Bounds on an excitation energy: 8 electrons in 6 orbitals of [NC···H···NH₂]⁻ with H1 2.35 Å from C and 1.02 Å from N4

The reacting complex [NC···H···NH₂]⁻, with H1 2.35 Å from C and 1.02 Å from N4, in a straight line. Bond lengths in Å: C–N3 1.14. We keep 8 electrons in 6 localized RHF/cc-pVDZ orbitals, and freeze the other 16. Filled in the mean field: 1 = σ(H1–N4), 2 = sp(C), 3 = sp(N4), 4 = π(C–N3). Empty: 5 = π*(C–N3), 6 = σ*(H1–N4).
H = Σ h_pq E_pq + ½ Σ (pq|rs) (E_pq E_rs − δ_qr E_ps), where E_pq = a†_p↑ a_q↑ + a†_p↓ a_q↓. It is defined by these rounded integrals, in millihartree, with h_pq = h_qp and (pq|rs) = (qp|rs) = (rs|pq). Any others are small, and are set to zero.
h11 = −3181, h22 = −2375, h33 = −2642, h44 = −2007, h55 = −1741, h66 = −2173, h12 = 12, h13 = −141, h16 = 166, h23 = 11, h26 = −7, h36 = 77, h45 = −215
(11|11) = 776, (11|22) = 233, (11|33) = 532, (11|44) = 153, (11|55) = 170, (11|66) = 673, (22|22) = 604, (22|33) = 175, (22|44) = 378, (22|55) = 458, (22|66) = 274, (33|33) = 708, (33|44) = 126, (33|55) = 136, (33|66) = 485, (44|44) = 528, (44|55) = 517, (44|66) = 173, (55|55) = 554, (55|66) = 196, (66|66) = 657
(12|12) = 3, (13|13) = 39, (16|16) = 161, (24|24) = 24, (25|25) = 58, (26|26) = 19, (36|36) = 28, (45|45) = 142
(11|12) = −17, (11|13) = 13, (11|16) = −51, (11|26) = 46, (11|36) = −29, (11|45) = 25, (22|12) = 6, (22|16) = 41, (22|26) = −60, (22|36) = −11, (22|45) = 109, (33|12) = −18, (33|13) = 36, (33|16) = −129, (33|26) = 33, (33|45) = 17, (44|16) = 19, (44|26) = −37, (44|36) = −5, (44|45) = −52, (55|16) = 24, (55|26) = −49, (55|36) = −7, (55|45) = −8, (66|12) = −7, (66|13) = 4, (66|16) = 3, (66|26) = 41, (66|36) = −25, (66|45) = 33
(12|16) = 16, (13|16) = −15, (13|36) = −23, (16|36) = −10, (16|45) = 6, (23|36) = 3, (24|25) = 35, (24|46) = −4, (24|56) = −6, (25|46) = −6, (25|56) = −10, (26|45) = −16

How far is the second singlet level of one symmetry above the first, and what is that state made of? Answer with proved bounds. The answer is for this Hamiltonian, not the real molecule. The exact low levels and their states were computed first, by diagonalization. No proof relies on them, but they were used to pose the problem, and help to choose the symmetry, where to start, which bounds to try or keep and when to stop. A ket such as |222ud0⟩ is the normalized, spin-adapted configuration with those occupations n1, n2, …, where u and d are single electrons that raise and lower the running spin by ½ (Condon–Shortley phases, creators in orbital order). Numbers are shown rounded, so 0.00 need not be exactly zero, and bounds are rounded outwards. Any number whose inputs aren't all shown comes from unrounded values, and a list of the lowest or largest may stop within a tie.

Setting up
Every term of H conserves the parity of n4 + n5. E₁ ≤ E₂ ≤ … are the levels of H on the 57 singlet configurations of 8 electrons with n4 + n5 even.
Measure energies from ⟨222200|H|222200⟩ = −11538. The mean field of |222200⟩, F_pq = h_pq + Σ_r n_r [(pq|rr) − ½(pr|rq)], has F11 = −611, F22 = −226, F33 = −307, F44 = −189, F55 = 621, F66 = 829, F12 = −35, F13 = −92 and F23 = 11, with the rest at most 2 in size.
The lowest diagonal energies:
  |222200⟩ at 0
  ⟨222ud0|H|222ud0⟩ = F55 − F44 − (44|55) + 2(45|45) = 621 + 189 − 517 + 2·142 = 577 (π → π*)
  ⟨22u20d|H|22u20d⟩ = F66 − F33 − (33|66) + 2(36|36) = 829 + 307 − 485 + 2·28 = 707 (sp(N4) → σ*)
  |2u220d⟩ at 819, |222020⟩ at 918

A lower bound on E₃
Onsager's argument, a short sum of squares and the bootstrap with a penalty were tried first, without success. Bounds on E₃, E₄, E₅ and E₆ were sought with four model spaces from a greedy search, and the one below was picked for a wide gap, favouring fewer states to follow. Gershgorin's theorem, with positive weights w, comes from a square (w_g c_f ± w_f c_g)² in the amplitudes of each two coupled configurations. Outside a chosen model space, it puts H above the diagonal matrix G_f = H_ff − R_f/w_f, with R_f = Σ |H_fg| w_g over the others outside. If the model space has m configurations, then by min-max level m + 1 is at least the lowest row G_f.
Take |222200⟩ and |222ud0⟩ as the model space. Equal weights give:
  |22u20d⟩: 707 − (155 to |u2d202⟩ + 142 to |22u02d⟩ + 68 to |u2220d⟩ + 205 to 11 others) = 137
  |2u220d⟩: 819 − (146 to |202202⟩ + 142 to |2u202d⟩ + 78.5 to |2u2dud⟩ + 234 to 11 others) = 218.5
The other 53 rows are at least 453. So E₃ ≥ 137. No weights can lift every row above a configuration's second-order energy, the lowest root of t = H_ff − Σ H_fg²/(H_gg − t), since each neighbour g needs w_g ≥ |H_fg| w_f/(H_gg − t). The lowest root, for |22u20d⟩, is t = 707 − 155²/(1677 − t) − 142²/(1651 − t) − 68²/(1089 − t) − … = 647. The true limit for weights is 630 (computed), the lowest level outside the model space if every coupling is made negative. To reach a target t, start at w = 1 and keep raising each weight to the first whole number above R_f/(H_ff − t).
Take the target t = 620, which bisection finds to be the highest multiple of 10 that weights of up to 200 reach. Seven rows fall short, the worst needing 570/87 = 6.6 for |22u20d⟩, 601/199 = 3.0 for |2u220d⟩ and 588/422 = 1.4 for |22udud⟩. The weights settle at 53 for |22u20d⟩; 13 for |2u220d⟩; 12 for |u2220d⟩; 10 for |u2d202⟩; 9 for |22u02d⟩; 7 for |22udud⟩ and |22uudd⟩; 2 to 4 for 18 more; 1 elsewhere. For example:
  |22u20d⟩: 707 − (155·10 to |u2d202⟩ + 142·9 to |22u02d⟩ + 1717 to 12 others)/53 = 621
  |2u220d⟩: 819 − (11·53 to |22u20d⟩ + 42·12 to |u2220d⟩ + 1458 to 12 others)/13 = 623
So E₃ ≥ 620.

Trial states for E₁ and E₂
The eigenvalues θ₁ ≤ θ₂ ≤ … of H in a trial space of selected configurations (Ritz values) bound the levels from above. Their unit vectors φ_k, with the largest coefficient positive, have residuals r_k = (H − θ_k)φ_k outside that space. Select |222200⟩ and |222ud0⟩, and follow two states. Their matrix's lower triangle:
  |222200⟩: 0
  |222ud0⟩: 0, 577
Then θ = (0.0, 577.0) and |r|² = (51700, 35400). Here φ₁ = 1.00|222200⟩; φ₂ = 1.00|222ud0⟩. Lehmann's bound is Temple's for m states at once. If level m + 1 is at least β > θ_m, then levels 1 to m are at least the eigenvalues, in order, of the matrix L_kl = θ_k δ_kl − r_k·r_l/√((β − θ_k)(β − θ_l)). With β = 620, L11 = 0.0 − 51700/620 = −83, L22 = 577.0 − 35430/43 = −247 and L12 = −6310/√(620·43) = −39. Its eigenvalues give E₁ ≥ −256 and E₂ ≥ −75. From here, aim for a window of at most 5 on E₂ − E₁.
Large residuals:
  |222020⟩: H_ff = 918, r₁ = 142, r₂ = 62
  |202220⟩: H_ff = 1136, r₁ = 58, r₂ = −49
  |022202⟩: H_ff = 1943, r₁ = 161, r₂ = 0
  |022ud2⟩: H_ff = 2532, r₁ = 0, r₂ = 161
This step's goal is to bring the window on E₂ below 2.3. Steps of up to five configurations, from a longer list, were tried, but the best of each size falls short of that, so settle for a smaller one. Add |222020⟩, |202220⟩ and |022ud2⟩, the best three of these for the windows on E₁ and E₂. Then θ = (−24.0, 549.2) and |r|² = (28100, 4550). With β = 620, L11 = −24.0 − 28100/644 = −67.6, L22 = 549.16 − 4547/70.84 = 484.97 and L12 = 529/√(644·70.84) = 2.5. Its eigenvalues give E₁ ≥ −68 and E₂ ≥ 484. Choosing by |r₁| gives θ = (−36.8, 561.7), |r|² = (3730, 28900), E₁ ≥ −43, E₂ ≥ 66.
Large residuals:
  |220ud2⟩: H_ff = 2356, r₁ = 0.30, r₂ = 24
  |2u220d⟩: H_ff = 819, r₁ = 3.1, r₂ = −27
  |2u202d⟩: H_ff = 1657, r₁ = 3.3, r₂ = −22
  |202ud2⟩: H_ff = 2810, r₁ = 0.22, r₂ = 18
  |u2dud2⟩: H_ff = 2273, r₁ = 0.26, r₂ = 24
  |022202⟩: H_ff = 1943, r₁ = 159, r₂ = −6.9
  |022022⟩: H_ff = 2885, r₁ = −24, r₂ = −32
  |002222⟩: H_ff = 3051, r₁ = −7.3, r₂ = 19
This step's goal is to bring the window on E₂ below 2.3. Steps of up to six configurations were tried, but the best of each size falls short of that. Add all but |2u202d⟩ and |202ud2⟩, the best six of these for the windows on E₁ and E₂. Then θ = (−37.31, 545.16) and |r|² = (2290, 1290). With β = 620, L11 = −37.31 − 2290/657 = −40.80, L22 = 545.16 − 1290/74.8 = 527.9 and L12 = −401/√(657·74.8) = −1.8. Its eigenvalues give E₁ ≥ −40.81 and E₂ ≥ 527.9. Choosing by |r₂| gives θ = (−24.27, 545.13), |r|² = (27800, 1210), E₁ ≥ −67.5, E₂ ≥ 528.91.
The largest |r| are 24 on |220202⟩, 24 on |u2d202⟩ and 21 on |2u2dud⟩. Totals above each cut:
  above 20: three configurations, gain 1.0, 0.42, share 70%, 20%
  above 10: seven configurations, gain 1.3, 1.1, share 93%, 72%
  above 5: 13 configurations, gain 1.4, 1.3, share 97%, 92%
  above 3: 20 configurations, gain 1.4, 1.3, share 99.9%, 99%
Here the gains are second-order estimates, and the shares are parts of |r|², for each state in turn. This step's goal is to bring the window on E₂ below 2.3. Of the cuts on |r| that were tried (20, 10 and 5), take the highest that meets the goal. Add all above 5, and then any whose new residuals are above it, which takes the trial space from 11 to 25 configurations. Then θ = (−38.777, 543.825) and |r|² = (90.5, 101). With β = 620, L11 = −38.7766 − 90.5/659 = −38.914, L22 = 543.8252 − 101.5/76.2 = 542.49 and L12 = 4.58/√(659·76.2) = 0.020. Its eigenvalues give E₁ ≥ −38.915 and E₂ ≥ 542.49.

Result
E₂ lies in [542.49, 543.826] and E₁ lies in [−38.915, −38.776]. So the excitation energy, E₂ − E₁, is between 542.49 + 38.776 = 581.266 and 543.826 + 38.915 = 582.741, or in [15.817, 15.858] eV. Diagonalization gives E₂ − E₁ = 582.50 (computed).

The state of E₂
Here φ₁ = 0.98|222200⟩ − 0.15|222020⟩ − 0.08|022202⟩ − 0.05|202220⟩ + …; φ₂ = 0.97|222ud0⟩ − 0.16|222020⟩ + 0.11|2u220d⟩ + 0.10|202220⟩ + …. As E₁ ≤ −38.776 and E₃ ≥ 620, every other level is at least 76.1 from θ₂. The part of φ₂ on those levels is then at most |r| over that distance, so φ₂ is within arcsin(10.1/76.17) = 0.14 radians of the true state. Angles obey the triangle inequality, so in the true state these configurations have the weights:
  |222ud0⟩: cos²(arccos 0.971 ± 0.14), in [0.86, 0.99]
  |222020⟩: cos²(arccos 0.161 ± 0.14), in [0.00, 0.09]

A second case: 8 electrons in 6 orbitals of [NC···H···NH₂]⁻ with H1 1.07 Å from C and 2.30 Å from N4

The reacting complex [NC···H···NH₂]⁻, with H1 1.07 Å from C and 2.30 Å from N4, in a straight line. Its heavy atoms lie in the xy plane. Bond lengths in Å: C–N3 1.14. We keep 8 electrons in 6 localized RHF/cc-pVDZ orbitals, and freeze the other 16. Filled in the mean field: 1 = sp(N4), 2 = σ(H1–C), 3 = p(N4), 4 = πz(C–N3). Empty: 5 = πz*(C–N3), 6 = σ*(H1–C).
Now H has these integrals:
h11 = −2717, h22 = −2889, h33 = −2367, h44 = −2162, h55 = −1879, h66 = −1976, h12 = −4, h13 = 54, h16 = 60, h23 = 5, h26 = 39, h36 = −29, h45 = −248
(11|11) = 708, (11|22) = 212, (11|33) = 560, (11|44) = 141, (11|55) = 150, (11|66) = 267, (22|22) = 715, (22|33) = 206, (22|44) = 380, (22|55) = 443, (22|66) = 644, (33|33) = 587, (33|44) = 137, (33|55) = 147, (33|66) = 257, (44|44) = 534, (44|55) = 527, (44|66) = 341, (55|55) = 556, (55|66) = 394, (66|66) = 662
(13|13) = 76, (16|16) = 14, (23|23) = 2, (24|24) = 18, (25|25) = 42, (26|26) = 143, (36|36) = 21, (45|45) = 149, (46|46) = 9, (56|56) = 20
(11|12) = 6, (11|13) = 13, (11|16) = −61, (11|23) = −4, (11|26) = 35, (11|36) = 54, (11|45) = 21, (22|12) = −12, (22|13) = −28, (22|16) = 32, (22|23) = 10, (22|26) = −33, (22|36) = −51, (22|45) = 117, (33|12) = 6, (33|13) = 12, (33|16) = −40, (33|23) = −3, (33|26) = 33, (33|36) = 62, (33|45) = 21, (44|12) = −10, (44|13) = −13, (44|16) = 16, (44|23) = 11, (44|26) = −76, (44|36) = −25, (44|45) = −44, (55|12) = −12, (55|13) = −15, (55|16) = 19, (55|23) = 14, (55|26) = −92, (55|36) = −30, (55|45) = −17, (66|12) = −4, (66|13) = −36, (66|16) = 28, (66|26) = 32, (66|36) = −48, (66|45) = 102
(12|23) = −2, (12|26) = 11, (12|45) = −4, (13|16) = 6, (13|23) = 3, (13|26) = −8, (13|36) = 3, (13|45) = −4, (14|25) = −2, (15|24) = −2, (15|25) = −3, (15|56) = 2, (16|36) = −13, (16|45) = 6, (23|26) = −16, (23|45) = 4, (24|25) = 26, (24|34) = 2, (24|35) = 2, (24|46) = −11, (24|56) = −17, (25|34) = 2, (25|35) = 3, (25|46) = −16, (25|56) = −25, (26|36) = −2, (26|45) = −32, (34|56) = −2, (35|46) = −2, (35|56) = −3, (36|45) = −9, (46|56) = 13

How far is the third singlet level of one symmetry above the first, and what is that state made of? Answer with proved bounds. Again the exact levels and states were used to pose the problem, and help to choose the symmetry, where to start, which bounds to try or keep and when to stop.

Setting up
Every term of H conserves the parity of n4 + n5. E₁ ≤ E₂ ≤ … are the levels of H on the 57 singlet configurations of 8 electrons with n4 + n5 even.
Measure energies from ⟨222200|H|222200⟩ = −11374. The mean field of |222200⟩ has F11 = −259, F22 = −598, F33 = −52, F44 = −330, F55 = 464, F66 = 855, F12 = −21 and F23 = 24, with the rest at most 1 in size.
The lowest diagonal energies:
  |222200⟩ at 0
  ⟨222ud0|H|222ud0⟩ = F55 − F44 − (44|55) + 2(45|45) = 464 + 330 − 527 + 2·149 = 565 (πz → πz*)
  ⟨22u20d|H|22u20d⟩ = F66 − F33 − (33|66) + 2(36|36) = 855 + 52 − 257 + 2·21 = 692 (p(N4) → σ*)
  |222020⟩ at 868, |u2220d⟩ at 875

A lower bound on E₄
A short sum of squares and the bootstrap with a penalty were tried first, without success. Bounds on E₄, E₅, E₆ and E₇ were sought with four model spaces from a greedy search, and the one below was picked for a wide gap, favouring fewer states to follow.
Take |222200⟩, |222ud0⟩ and |22u20d⟩ as the model space. Equal weights give:
  |222020⟩: 868 − (143 to |202022⟩ + 55.4 to |2u2udd⟩ + 24 to |2u202d⟩ + 154.4 to 14 others) = 491
  |u2220d⟩: 875 − (149 to |u2202d⟩ + 127.3 to |022202⟩ + 109 to |u2d202⟩ + 379.9 to 23 others) = 109.8
  |22uudd⟩: 1208.5 − (142 to |220ud2⟩ + 139.4 to |22udud⟩ + 132 to |22u02d⟩ + 413 to 29 others) = 382
The other 51 rows are at least 452. So E₄ ≥ 109. The lowest root, for |u2220d⟩, is t = 875 − 149²/(1820 − t) − 83²/(1396 − t) − 66²/(1264 − t) − … = 808. The true limit for weights is 766 (computed).
Take the target t = 760, which bisection finds to be the highest multiple of 10 that weights of up to 200 reach. 12 rows fall short, the worst needing 377/108 = 3.5 for |222020⟩, 765/115 = 6.7 for |u2220d⟩ and 617/309.5 = 2.0 for |22udud⟩. The weights settle at 136 for |u2220d⟩; 40 for |u22dud⟩ and |u22udd⟩; 29 for |222020⟩ and |u2202d⟩; 27 for |22udud⟩; 24 for |22uudd⟩; 2 to 18 for 44 more; 1 elsewhere. For example:
  |u2220d⟩: 875 − (149·29 to |u2202d⟩ + 83.3·40 to |u22udd⟩ + 7929 to 24 others)/136 = 760
  |u22udd⟩: 1396 − (83.3·136 to |u2220d⟩ + 133·40 to |u22dud⟩ + 8534 to 30 others)/40 = 766
So E₄ ≥ 760.

Trial states for E₁, E₂ and E₃
Select |222200⟩, |222ud0⟩ and |22u20d⟩, and follow three states. Their matrix's lower triangle:
  |222200⟩: 0
  |222ud0⟩: 0, 565
  |22u20d⟩: −1.4, −16, 692
Then θ = (0.0, 563.0, 694.0) and |r|² = (49000, 30300, 68300). Here φ₁ = 1.00|222200⟩ + …; φ₂ = 0.99|222ud0⟩ + 0.12|22u20d⟩ + …; φ₃ = 0.99|22u20d⟩ − 0.12|222ud0⟩ + …. With β = 760, L11 = 0.0 − 49000/760 = −64.5, L22 = 563.02 − 30300/197 = 409, L33 = 693.988 − 68350/66.012 = −341.4, L12 = −5010/√(760·197) = −13, L13 = 3530/√(760·66.012) = 16 and L23 = −2880/√(197·66.012) = −25. Its eigenvalues give E₁ ≥ −344, E₂ ≥ −65 and E₃ ≥ 410. From here, aim for a window of at most 5 on E₃ − E₁.
Large residuals:
  |222020⟩: H_ff = 868, r₁ = 1.00·149 + 0.000058·38 = 149, r₂ = 38, r₃ = −5.0
  |22uudd⟩: H_ff = 1208.5, r₁ = −12, r₂ = 6.6, r₃ = 0.992·83 + 0.12·3.7 + 0.0020·12 = 83
  |22udud⟩: H_ff = 1069.5, r₁ = 11, r₂ = −1.9, r₃ = −0.992·66.5 − 0.12·6.4 − 0.0020·11 = −67
  |22u02d⟩: H_ff = 1635, r₁ = 0.30, r₂ = 2.5, r₃ = 0.992·149 + 0.12·16 = 150
  |220202⟩: H_ff = 2077, r₁ = 21, r₂ = −19, r₃ = −0.992·157 − 0.0020·21 = −156
  |202ud2⟩: H_ff = 2551, r₁ = 0.01, r₂ = 0.992·143 = 142, r₃ = −18
  |20u22d⟩: H_ff = 2138, r₁ = 0.09, r₂ = 5.2, r₃ = 0.992·42 = 42
  |u2d202⟩: H_ff = 2306, r₁ = 18, r₂ = −8.1, r₃ = −0.992·66 − 0.0020·18 = −66
This step's goal is to bring the window on E₁ below 2.3. Steps of up to six configurations were tried, but the best of each size falls short of that, so settle for a smaller one. Add all but |22uudd⟩, |202ud2⟩ and |20u22d⟩, the best five of these for the windows on E₁ and E₃. Then θ = (−25.4, 558.5, 643.2) and |r|² = (25000, 28300, 9540). With β = 760, L11 = −25.39 − 25000/785 = −57.2, L22 = 558.5 − 28300/201.5 = 418, L33 = 643.24 − 9540/117 = 562, L12 = 434/√(785·201.5) = 1.1, L13 = −2670/√(785·117) = −8.8 and L23 = 1420/√(201.5·117) = 9.2. Its eigenvalues give E₁ ≥ −57.4, E₂ ≥ 417 and E₃ ≥ 562. Choosing by |r₃| gives θ = (−0.6, 562.5, 639.8), |r|² = (47900, 29900, 8360), E₁ ≥ −64.2, E₃ ≥ 571.3.
Large residuals:
  |22uudd⟩: H_ff = 1208.5, r₁ = −8.2, r₂ = 8.7, r₃ = 42
  |220022⟩: H_ff = 3095, r₁ = −4.9, r₂ = 1.5, r₃ = 41
  |2u220d⟩: H_ff = 1095, r₁ = 0.89, r₂ = −50, r₃ = −19
  |2ud220⟩: H_ff = 1204, r₁ = −3.8, r₂ = 8.2, r₃ = 24
  |2udud2⟩: H_ff = 2191, r₁ = −0.21, r₂ = 7.9, r₃ = 29
  |202202⟩: H_ff = 1993, r₁ = 141, r₂ = −0.53, r₃ = 23
  |202ud2⟩: H_ff = 2551, r₁ = 1.6, r₂ = 140, r₃ = −23
  |20u22d⟩: H_ff = 2138, r₁ = −0.25, r₂ = 6.4, r₃ = 40
This step's goal is to bring the window on E₃ below 2.3. Steps of up to six configurations were tried, but the best of each size falls short of that. Add all but |2u220d⟩ and |202ud2⟩, the best six of these for the windows on E₁ and E₃. Then θ = (−35.3, 558.1, 635.4) and |r|² = (5450, 28000, 3220). With β = 760, L11 = −35.26 − 5450/795 = −42.1, L22 = 558.13 − 28000/201.9 = 419.4, L33 = 635.42 − 3220/124.6 = 609.6, L12 = −474/√(795·201.9) = −1.2, L13 = 67.1/√(795·124.6) = 0.21 and L23 = 2600/√(201.9·124.6) = 16. Its eigenvalues give E₁ ≥ −42.2, E₂ ≥ 418 and E₃ ≥ 610.9. Choosing by |r₃| gives θ = (−25.5, 548.4, 635.4), |r|² = (24900, 7830, 2970), E₁ ≥ −57.4, E₃ ≥ 612.3.
The largest |r| are 139 on |202ud2⟩, 51 on |2u220d⟩ and 48 on |2u2dud⟩. Totals above each cut:
  above 50: two configurations, gain 0.032, 14, 1.3, share 0.8%, 79%, 36%
  above 30: six configurations, gain 3.0, 18, 1.4, share 89%, 94%, 41%
  above 10: 17 configurations, gain 3.2, 19, 2.8, share 98%, 99.8%, 89%
  above 5: 23 configurations, gain 3.3, 19, 3.0, share 99.6%, 99.91%, 97%
This step's goal is to bring the window on E₃ below 2.3. Of the cuts on |r| that were tried (100, 50, 30, 20, 10 and 5), take the highest that meets the goal. Add all above 5, and then any whose new residuals are above it, which takes the trial space from 14 to 39 configurations. Then θ = (−38.5813, 539.5850, 631.7829) and |r|² = (14.8, 43.4, 100). With β = 760, L11 = −38.58126 − 14.8/799 = −38.5998, L22 = 539.5850 − 43.4/220 = 539.388, L33 = 631.78294 − 100/128 = 631.00, L12 = 5.63/√(799·220) = 0.013, L13 = 25.4/√(799·128) = 0.079 and L23 = −29.7/√(220·128) = −0.18. Its eigenvalues give E₁ ≥ −38.5999, E₂ ≥ 539.387 and E₃ ≥ 631.00.

Result
E₃ lies in [631, 631.783] and E₁ lies in [−38.5999, −38.5812]. So the excitation energy, E₃ − E₁, is between 631 + 38.5812 = 669.5812 and 631.783 + 38.5999 = 670.3829, or in [18.220, 18.243] eV. Diagonalization gives E₃ − E₁ = 670.31 (computed).

The state of E₃
Here φ₁ = 0.98|222200⟩ − 0.16|222020⟩ − 0.07|202202⟩ − 0.04|2u2dud⟩ + …; φ₂ = 0.97|222ud0⟩ + 0.17|22u20d⟩ − 0.11|222020⟩ + 0.09|2u220d⟩ + …; φ₃ = 0.95|22u20d⟩ − 0.18|222ud0⟩ − 0.13|22u02d⟩ + 0.11|220202⟩ + …. As E₂ ≤ 539.585 and E₄ ≥ 760, every other level is at least 92.1 from θ₃. The part of φ₃ on those levels is then at most |r| over that distance, so φ₃ is within arcsin(10.0/92.198) = 0.11 radians of the true state. Angles obey the triangle inequality, so in the true state these configurations have the weights:
  |22u20d⟩: cos²(arccos 0.950 ± 0.11), in [0.82, 0.96]
  |222ud0⟩: cos²(arccos 0.184 ± 0.11), in [0.00, 0.09]